Cutting a C₂₀H₁₄ dication with four hexagons into fragments: lower bounds in the Hubbard model

The neutral parent is C₂₀H₁₄, with the SMILES C=Cc1ccc2ccc3ccc(C=C)c4ccc1c2c34. Its 20 carbons, numbered in that order, have one π orbital each, and the 23 bonds are 1–2–…–14, 15–16–17–18–19–20, 3–18, 6–19, 9–20, 12–15 and 15–20. The Hamiltonian is H = −t Σ hᵢⱼ + U Σ nᵢ↑nᵢ↓, where hᵢⱼ = Σσ (c†ᵢσ cⱼσ + h.c.) hops along a bond. Here t = 1 and U = 12, so energies are in units of t.

We bound E₀, the lowest energy of this finite lattice model with 18 π electrons, using interacting pieces of at most six atoms.

Bounds are rounded outwards (lower ones down, upper ones up, after a tiny safety margin that can shift even round values). Gaps and percentages come from the printed numbers.

From above, the best determinant found, with Sᶻ = 1, gives −6.305 and a matrix-product state of bond dimension 300 gives E₀ ≤ −8.862, with a hopping energy of −12.8. For a lower bound, put xᵢ = nᵢ − 1 and qᵢ = xᵢ²/2. Since Σxᵢ = −2, the on-site terms equal 12Σqᵢ − 12, and any multiple μ(Σxᵢ + 2) can be subtracted. If H is cut into pieces, E₀ is at least the sum of their lowest eigenvalues, each taken over all electron numbers N and spins S (Anderson's bound).

Start with the bonds. Each term is shared equally among those of the 23 pieces that contain it. Here μ = −5.4, which leaves a constant of −1.2. Like pieces share a row.

piece | how many | N, S | energy ≥
−h₁₂ + 12q₁ + 6q₂ + 5.4x₁ + 2.7x₂ | 2 | 1, 1/2 | −0.562
−h₂₃ + 6q₂ + 4q₃ + 2.7x₂ + 1.8x₃ | 10 | 1, 1/2 | −0.752
−h₃,₁₈ + 4(q₃ + q₁₈) + 1.8(x₃ + x₁₈) | 7 | 2, 0 | −0.829
−h₄₅ + 6(q₄ + q₅) + 2.7(x₄ + x₅) | 4 | 1, 1/2 | −0.701

So E₀ ≥ −1.2 − 2×0.562 − 10×0.752 − 7×0.829 − 4×0.701 = −18.451. The pieces' ground states disagree: ⟨q₃⟩ is 0.073 in {3, 18} but 0.262 in {3, 4} (the symmetry-averaged trial state has 0.099). Moving a little of a term to the piece where it contributes the higher energy raises the sum.

The next table tunes the shares, then adds a free-electron piece that spans the whole graph (its minimum is −Σ|one-electron levels|), and then lets overlapping pieces trade terms Sᵢ·Sⱼ, xᵢxⱼ and longer hops that cancel in the sum. Each entry has its own tuned μ. A piece that lies inside a larger one is dropped. A linking piece is a bond that those rings miss, with its neighbours if that makes at most six.

pieces | how many | atoms in each | equal | tuned | free piece | trades | gap/hopping energy | seconds
bonds | 23 | 2 | −17.88 | −17.71 | −17.19 | −17.19 | 65% | 3.6
stars (an atom and its neighbours) | 18 | 3–4 | −12.49 | −11.31 | −11.31 | −11.28 | 19% | 5.7
connected triples | 34 | 3 | −13.78 | −12.74 | −12.74 | −12.66 | 30% | 9.0
hexagons with linking pieces | 6 | 5–6 | −10.75 | −10.39 | −10.39 | −10.34 | 12% | 20
connected sets of four | 60 | 4 | −13.21 | −11.03 | −11.03 | −10.92 | 16% | 56
bonds with all their neighbours | 21 | 4–6 | −12.18 | −10.55 | −10.55 | −10.38 | 12% | 61

For the hexagons with linking pieces, the three steps remove 19%, 0% and 3% of the equal shares' gap.

Here is a whole certificate on the hexagons with linking pieces, with the shares from the column “tuned” rounded. Here μ = −4.2, which leaves a constant of −3.6. Copies are images under the twofold symmetry of H. A piece's slack is its mean in the symmetry-averaged trial state less its bound.

piece | copies | N, S | energy ≥ | slack
−(h₁₂ + h₂₃) − 0.4h₃₄ − 0.6h₃,₁₈ + 12(q₁ + q₂) + 7.8q₃ + 2.5q₄ + 2.6q₁₈ + 4.2(x₁ + x₂) + 2.7x₃ + 0.9(x₄ + x₁₈) | 2 | 5, 1/2 | −0.840 | 0.176
−0.6(h₃₄ + h₆,₁₉) − 0.4(h₃,₁₈ + h₁₈,₁₉) − (h₄₅ + h₅₆) + 4.2(q₃ + q₁₉) + 9.5q₄ + 12q₅ + 6.2q₆ + 3.2q₁₈ + 1.5(x₃ + x₁₉) + 3.3x₄ + 4.2x₅ + 2x₆ + 1.1x₁₈ | 2 | 6, 0 | −1.178 | 0.276
−(h₆₇ + h₇₈ + h₈₉) − 0.4(h₆,₁₉ + h₉,₂₀ + h₁₉,₂₀) + 5.8(q₆ + q₉) + 12(q₇ + q₈) + 3(q₁₉ + q₂₀) + 2.2(x₆ + x₉) + 4.2(x₇ + x₈) + x₁₉ + x₂₀ | 1 | 6, 0 | −1.317 | 0.318
−(h₁₅,₁₆ + h₁₆,₁₇ + h₁₇,₁₈) − 0.6(h₁₅,₂₀ + h₁₈,₁₉ + h₁₉,₂₀) + 6.2(q₁₅ + q₁₈) + 12(q₁₆ + q₁₇) + 4.8(q₁₉ + q₂₀) + 2.2(x₁₅ + x₁₈) + 4.2(x₁₆ + x₁₇) + 1.7(x₁₉ + x₂₀) | 1 | 5, 1/2 | −1.498 | 0.367

So E₀ ≥ −3.6 − 2×0.840 − 2×1.178 − 1.317 − 1.498 = −10.451. The slacks of all copies add up to 1.589, which is this certificate's gap, and 35% of that lies in the piece on {3, 4, 5, 6, 18, 19} and its image. The best entry in the table of all the cuts gives −10.34 ≤ E₀ ≤ −8.862.